Lowest energy at 3/2 flux quanta per cell in an oblique lattice with plane group p2

A spinless charge in the infinite plane has H = (−i∇ − A)² + V, with

V = −0.05 C₁ + 0.05 C₂
C₁ = cos x
C₂ = cos(x − y)

The coordinates are the phases bᵢ·r of the cell's reciprocal basis, so ∇² = ∂x² + 0.5∂x∂y + 1.5∂y², with energies in units of ħ²b₁²/2m. Reciprocal vectors G = (h, j) have integer entries, and |G|² = h² + 0.5hj + 1.5j². Lengths are in units of 1/b₁. The field B = curl A is uniform, and B times the cell's area is 2π × 3/2. Bound the bottom E₀ of the spectrum.

Bounds are rounded outwards (lower ones down, upper ones up) unless marked ≈, and the factors exp(−X/2) and √(1 − exp(−X)) below are rounded up. Percentages come from the printed numbers.

The cell's area is 4π²/√1.4375, so B ≈ 0.28623011, and without V the Landau levels are (2n + 1)B. Term by term, V ≥ v = −(0.05×1 + 0.05×1) = −0.1. Hence E₀ ≥ B + v ≥ 0.1862. By the diamagnetic inequality, E₀ is also at least its value with no field, which plane waves put above −0.0019. To mix the two, let K = (−i∇ − A)² ≥ B and write H = 0.9K + (0.1K + V). The bracket is at least the bottom of −0.1∇² + V, which plane waves put above −0.0178. So E₀ ≥ 0.9B − 0.0178 ≥ 0.2398, better than either.

Let P project on the lowest Landau level. It turns a wave exp(iG·r) into exp(−X/2) times a unitary, with X = |G|²/2B. These are the waves of V and V²:

wave | G² | sum of coefficients' sizes ≤ | X | exp(−X/2) ≤
C₁ | 1 | 1 | 1.747 | 0.418
C₂ | 2 | 1 | 3.49 | 0.175
C₃ = cos y | 1.5 | 1 | 2.62 | 0.270
C₄ = cos 2x | 4 | 1 | 6.99 | 0.031
C₅ = cos(2x − y) | 4.5 | 1 | 7.86 | 0.020
C₆ = cos(2x − 2y) | 8 | 1 | 14.0 | 0.001

So ‖PVP‖ ≤ 0.05×0.418 + 0.05×0.175 = 0.02965. Each wave leaks out of the level with amplitude √(1 − exp(−X)), so the squared coupling to higher levels is at most (0.05×0.909 + 0.05×0.985)² ≤ 0.00897. It's also at most ‖PV²P‖, and
V² = 0.0025 − 0.0025 C₃ + 0.00125 C₄ − 0.0025 C₅ + 0.00125 C₆
makes that at most 0.0025 + 0.0025×0.27 + 0.00125×0.031 + 0.0025×0.02 + 0.00125×0.001 ≤ 0.00327. The two blocks of H are at least B − 0.02965 ≥ 0.25658 and 3B + v ≥ 0.75869. The 2×2 matrix with that diagonal and squared coupling 0.00327 gives E₀ ≥ 0.2501, the best so far. From above, the level's Gaussian state damps each wave by exp(−X). Centred at (0, 1)π, where C₁ ≈ 1.00 and C₂ ≈ −1.00, it gives E₀ ≤ 0.2760.

The unitaries for (1, 0) and (0, 1) commute up to exp(±2πi × 2/3), so they reduce to 3×3 clock and shift matrices, times phases exp(iθ₁) and exp(iθ₂). Now let P keep N levels. At each θ, Ritz's method gives an upper bound. Any E < (2N + 1)B + v is a lower one if no eigenvalue falls below it on subtracting [PV²P − (PVP)²]/[(2N + 1)B + v − E] (Schur). The best state's energy is stationary in θ, so a grid of half-spacing δ misses it by at most ½Σ|V(G)|(|h| + |j|)²δ² ≈ 0.125δ², an allowance that the lower bounds include.

N | (2N + 1)B + v | E₀ ≥ | E₀ ≤ | width/(B − E₀) | allowance for θ | time
1 | 0.76 | 0.2600 | 0.2641 | 17% | 4.7×10⁻⁵ | 0.4 s
2 | 1.33 | 0.2621 | 0.2640 | 8.1% | 4.7×10⁻⁵ | 0.3 s
4 | 2.48 | 0.26267 | 0.26306 | 1.7% | 5.2×10⁻⁶ | 0.6 s
8 | 4.77 | 0.262739 | 0.262754 | 0.064% | 5.2×10⁻⁶ | 0.9 s
20 | 11.64 | 0.2627404 | 0.2627457 | 0.023% | 5.2×10⁻⁶ | 2.6 s

So 0.2627404 ≤ E₀ ≤ 0.2627457, and the lattice lowers the energy by between 0.0234844 and 0.0234898. The lowest level's upper bound alone finds 94% of the proved 0.0234844. At other fields:

flux quanta | B | E₀ | B − E₀
0 | 0 | [−0.0019, −0.0018] | [0.0018, 0.0019]
1 | 0.19082 | [0.1723, 0.1725] | [0.0183, 0.0186]
3/2 | 0.28623011 | [0.2627404, 0.2627457] | [0.0234844, 0.0234898]
4 | 0.76328 | [0.7181, 0.7182] | [0.0450, 0.0452]